Counting the levels of OLi¹⁰⁺ under −2 at R = 5

An electron in ℝ³ has H = −½Δ − 8/r_A − 3/r_B in atomic units, with A and B fixed 5 apart. How many states, not counting spin, lie below E = −2?

Intervals for energies are rounded outwards (lower ends down, upper ends up). The percentage comes from the printed numbers.

The united atom, of charge 11, has n < 11/2 there, or 1 + 4 + 9 + 16 + 25 = 55 states. The classical phase space holds 41.1. None of this is a proof.

With ξ = (r_A+r_B)/5, η = (r_B−r_A)/5 and axial angular momentum ±m, 2r_Ar_B(H + 2) splits into
X = −∂(ξ²−1)∂ + m²/(ξ²−1) + 25(ξ²−1) − 55ξ and Y = −∂(1−η²)∂ + m²/(1−η²) + 25(1−η²) − 25η.
Its positive prefactor keeps the number of negative directions, so each pair of eigenvalues with αᵢ + βⱼ < 0 is one level under −2, whose united-atom name has l = j+m and n = i+l+1. On Laguerre and Legendre series X and Y are diagonal plus squares. Dropping all squares gives αᵢ ≥ 10(2i+m+1) − m²/4 − 79.75 and βⱼ ≥ l(l+1) − 25. Keeping the squares among the first N and L coefficients raises these floors, and setting the other coefficients to zero gives ceilings. That brackets the number of levels at each m:
N | L | m=0 | m=1 | m=2 | m=3 | m≥4 | states | time
0 | 0 | 0–36 | 0–26 | 0–18 | 0–11 | 0–10 | 0–166 | 1 ms
2 | 3 | 6–31 | 4–22 | 3–12 | 1–5 | 0–1 | 22–111 | 10 ms
3 | 5 | 11–25 | 7–13 | 4–6 | 1–2 | 0 | 35–67 | 10 ms
4 | 7 | 13–19 | 7–9 | 4 | 1 | 0 | 37–47 | 10 ms
5 | 9 | 14 | 8 | 4 | 1 | 0 | 40 | 10 ms

Here are the eigenvalues, each certified to a unit in its last place, and the last β with which each α has a negative sum. All of them grow with m, so the first empty m ends the list.
m = 0: α = −51.1, −37.7, −19.3, 2.7, 27.7, …; β = −13.6, 7.5, 24.4, 30.3, 36.3, 45.2, 56.5, …. −51.1 pairs up to 45.2 (1sσ to 6hσ); −37.7 pairs up to 36.3 (2sσ to 6gσ); −19.3 pairs up to 7.5 (3sσ, 4pσ); 2.7 pairs up to −13.6 (4sσ).
m = 1: α = −46.0, −29.6, −9.3, 14.4, …; β = −2.1, 17.2, 31.0, 36.8, 45.4, 56.7, …. −46.0 pairs up to 45.4 (2pπ to 6hπ); −29.6 pairs up to 17.2 (3pπ, 4dπ); −9.3 pairs up to −2.1 (4pπ).
m = 2: α = −40.4, −21.5, 0.7, …; β = 9.6, 26.9, 38.2, 46.3, …. −40.4 pairs up to 38.2 (3dδ to 5gδ); −21.5 pairs up to 9.6 (4dδ).
m = 3: α = −34.4, −13.4, …; β = 21.6, 37.0, …. −34.4 pairs up to 21.6 (4fφ).
m = 4: α = −28.0, …; β = 34.0, …. No sum is negative.
That makes exactly 14 + 2×(8 + 4 + 1) = 40 states.

Compared with the united atom, 6hπ, 6hσ and 6gσ have sunk below −2 while 5sσ, 5pσ, 5pπ, 5dσ, 5dπ, 5dδ, 5fπ, 5fδ, 5fφ, 5gφ and 5gγ have risen above −2. The last level in is 6hπ, in [−2.035, −2.034], and the first out is 5fπ, in [−1.950, −1.949]. Phase space was 2.8% too high.

At R = 2.5, X's last terms become 6.25(ξ²−1) − 27.5ξ, and Y's 6.25(1−η²) − 12.5η.
m = 0: α = −31.9, −24.9, −15.9, −3.7, 11.0, …; β = −6.2, 5.1, 12.1, 16.7, 24.1, 33.8, …. −31.9 pairs up to 24.1 (1sσ to 5gσ); −24.9 pairs up to 24.1 (2sσ to 6gσ); −15.9 pairs up to 12.1 (3sσ to 5dσ); −3.7 pairs up to −6.2 (4sσ).
m = 1: α = −31.2, −21.9, −10.7, 2.9, …; β = 0.3, 10.0, 16.7, 24.1, 33.8, …. −31.2 pairs up to 24.1 (2pπ to 5gπ); −21.9 pairs up to 16.7 (3pπ to 5fπ); −10.7 pairs up to 10.0 (4pπ, 5dπ).
m = 2: α = −29.8, −18.6, −5.8, …; β = 7.3, 16.2, 24.2, 34.0, …. −29.8 pairs up to 24.2 (3dδ to 5gδ); −18.6 pairs up to 16.2 (4dδ, 5fδ).
m = 3: α = −28.00, −15.26, −0.90, …; β = 15.06, 24.28, 34.19, …. −28.00 pairs up to 24.28 (4fφ, 5gφ); −15.26 pairs up to 15.06 (5fφ).
m = 4: α = −25.9, −11.8, …; β = 24.1, 34.4, …. −25.9 pairs up to 24.1 (5gγ).
m = 5: α = −23.6, …; β = 34.6, …. No sum is negative.
That makes exactly 14 + 2×(9 + 5 + 3 + 1) = 50 states. From R = 5, the list gains 5gγ, 5gφ, 5fφ, 5fδ, 5fπ, 5dπ and 5dσ but loses 6hπ and 6hσ.

At R = 10, X's last terms become 100(ξ²−1) − 110ξ, and Y's 100(1−η²) − 50η.
m = 0: α = −95.1, −62.2, −24.5, 17.1, 62.2, …; β = −28.6, 12.5, 49.5, 66.1, 81.2, 94.5, 105.1, …. −95.1 pairs up to 94.5 (1sσ to 6hσ); −62.2 pairs up to 49.5 (2sσ to 4dσ); −24.5 pairs up to 12.5 (3sσ, 4pσ); 17.1 pairs up to −28.6 (4sσ).
m = 1: α = −79.9, −44.4, −4.7, 38.7, …; β = −7.0, 32.1, 66.7, 81.8, …. −79.9 pairs up to 66.7 (2pπ to 4fπ); −44.4 pairs up to 32.1 (3pπ, 4dπ); −4.7 pairs up to −7.0 (4pπ).
m = 2: α = −64.4, −26.6, 15.1, …; β = 14.6, 51.6, 83.6, …. −64.4 pairs up to 51.6 (3dδ, 4fδ); −26.6 pairs up to 14.6 (4dδ).
m = 3: α = −48.7, −8.7, …; β = 36.3, 71.2, …. −48.7 pairs up to 36.3 (4fφ).
m = 4: α = −32.8, …; β = 58.1, …. No sum is negative.
That makes exactly 12 + 2×(6 + 3 + 1) = 32 states. From R = 5, the list loses 5gδ, 5gπ, 5fσ, 6hπ and 6gσ.